The first gap of a non-separable three-dimensional optical lattice, without searching the zone

An atom in the infinite continuum has H = −(∂x² + 0.75∂y² + 1.5∂z²) + V, of period 2π in each coordinate, with

V = −0.4 C₁ − 0.5 C₂ − 0.5 C₃ − 0.1 C₄ − 0.2 C₅ + 0.1 C₆ − 0.2 C₇ − 0.1 C₈
C₁ = cos x
C₂ = cos y
C₃ = cos z
C₄ = cos x cos z
C₅ = cos y cos z
C₆ = cos 2x cos z
C₇ = cos x cos y cos z
C₈ = cos y cos 2z

All quantities are dimensionless, and Eₙ(k) is the nth Bloch level. Bound Δ = min E₂(k) − max E₁(k).

Bounds are rounded outwards (lower ones down, upper ones up). Percentages and bounds on Δ come from the printed numbers.

First compare with separable potentials. For factors in [−1, 1], a product falls short of 1 by at most the sum of their shortfalls, and is at most the mean of their squares. Both bounds are exact at the origin:

−1 + cos x + cos z ≤ C₄ ≤ 1/2 + (1/4) cos 2x + (1/4) cos 2z
−1 + cos y + cos z ≤ C₅ ≤ 1/2 + (1/4) cos 2y + (1/4) cos 2z
−1 + cos 2x + cos z ≤ C₆ ≤ 1/2 + (1/4) cos 4x + (1/4) cos 2z
−2 + cos x + cos y + cos z ≤ C₇ ≤ 1/2 + (1/6) cos 2x + (1/6) cos 2y + (1/6) cos 2z
−1 + cos y + cos 2z ≤ C₈ ≤ 1/2 + (1/4) cos 2y + (1/4) cos 4z
V ≥ V₋ = −0.4 − 0.4 cos x + (1/24) cos 2x − 0.5 cos y − (13/120) cos 2y − 0.4 cos z − (13/120) cos 2z − 0.025 cos 4z
V ≤ V₊ = 0.85 − 0.7 cos x + 0.025 cos 4x − cos y − cos z − 0.075 cos 2z

Their bands are sums of one-dimensional bands, whose edges are periodic or antiperiodic levels. Leaving out the constants:

axis | V₋: band 1 starts above | V₋: band 2 starts above | V₊: band 1 ends below
x | −0.074 | 0.423 | −0.151
y | −0.158 | 0.405 | −0.433
z | −0.056 | 0.566 | −0.206

So E₁ ≤ 0.85 − 0.151 − 0.433 − 0.206 = 0.06 and, exciting along x, E₂ ≥ −0.4 + 0.423 − 0.158 − 0.056 = −0.191. These bounds overlap, so they don't decide whether there is a gap.

Next put walls at x, y, z = ±π. Every Bloch state is allowed by free (Neumann) walls, and every state within hard (Dirichlet) walls obeys any Bloch condition. So at all k, E₂ is at least the second free level N₂, and E₁ at most the first hard level D₁. The box's states separate by parity. Term by term V ≥ −(0.4×1 + 0.5×1 + 0.5×1 + 0.1×1 + 0.2×1 + 0.1×1 + 0.2×1 + 0.1×1) = −2.1, and subdividing the cell proves V ≥ v = −1.91.

The factor cosⁿ(x/2) vanishes on the walls, and has ⟨−∂x²⟩ = n²/(8n − 4) and ⟨cos hx⟩ = n!²/[(n − h)!(n + h)!]. The product with n = 1, 2 and 2 has kinetic energy 1/4 + 1/4 + 1/2, and ⟨C₁⟩ = 1/2, ⟨C₂⟩ = 2/3, ⟨C₃⟩ = 2/3, ⟨C₄⟩ = 1/3, ⟨C₅⟩ = 4/9, ⟨C₆⟩ = 0, ⟨C₇⟩ = 2/9 and ⟨C₈⟩ = 1/9. So D₁ ≤ −0.044.

N₂ is the least of the second all-even free level and the other parities' lowest ones.

In large bases of sines and cosines, Ritz's method and a Schur complement, with V ≥ −1.91 on the omitted functions, give:

walls | first function | its energy | lowest level | second level
free | 1 | 0 | [−0.370, −0.369] | [0.707, 0.708]
free | sin(z/2) | 0.625 | [0.445, 0.446] | –
free | sin(y/2) | 0.4375 | [0.242, 0.243] | –
free | sin(x/2) | 0.45 | [0.18529, 0.18530] | –
free | sin(y/2) sin(z/2) | 1.0125 | [0.888, 0.889] | –
free | sin(x/2) sin(z/2) | 1.05 | [0.900, 0.901] | –
free | sin(x/2) sin(y/2) | 0.8875 | [0.753, 0.754] | –
free | sin(x/2) sin(y/2) sin(z/2) | 1.4625 | [1.388, 1.389] | –
hard | cos(x/2) cos(y/2) cos(z/2) | 0.0125 | [−0.11992, −0.11991] | –

So N₂ ≥ 0.18529, from the sin(x/2) level, D₁ ≤ −0.11991, and Δ ≥ 0.30520. Conversely, E₂ ≤ 0.18530 at k = (1/2, 0, 0) and E₁ ≥ −0.11992 at (1/2, 1/2, 1/2), so Δ ≤ 0.30522. Reflected in the walls, a box's states are Bloch states, and here the walls lose nothing within the precision. Smaller bases, with at least one function for each level, fall short of that upper bound on Δ as follows.

kinetic energy up to | free functions | N₂ ≥ | D₁ ≤ | Δ ≥ | relative shortfall | time
1 | 11 | −0.85 | 0.02 | −0.87 | 385% | 76 ms
2.5 | 31 | 0.15 | −0.04 | 0.19 | 38% | 0.2 s
5 | 70 | 0.184 | −0.110 | 0.294 | 3.7% | 35 ms
10 | 176 | 0.18529 | −0.11969 | 0.30498 | 0.079% | 40 ms
20 | 451 | 0.18529 | −0.11991 | 0.30520 | 0.0066% | 79 ms

Moving one pair of walls to 0 and 2π gives N₂ ≥ −0.279 and D₁ ≤ 0.394 for x; N₂ ≥ −0.336 and D₁ ≤ 0.542 for y; N₂ ≥ −0.23 and D₁ ≤ 0.636 for z. Each of these fails to separate the bands.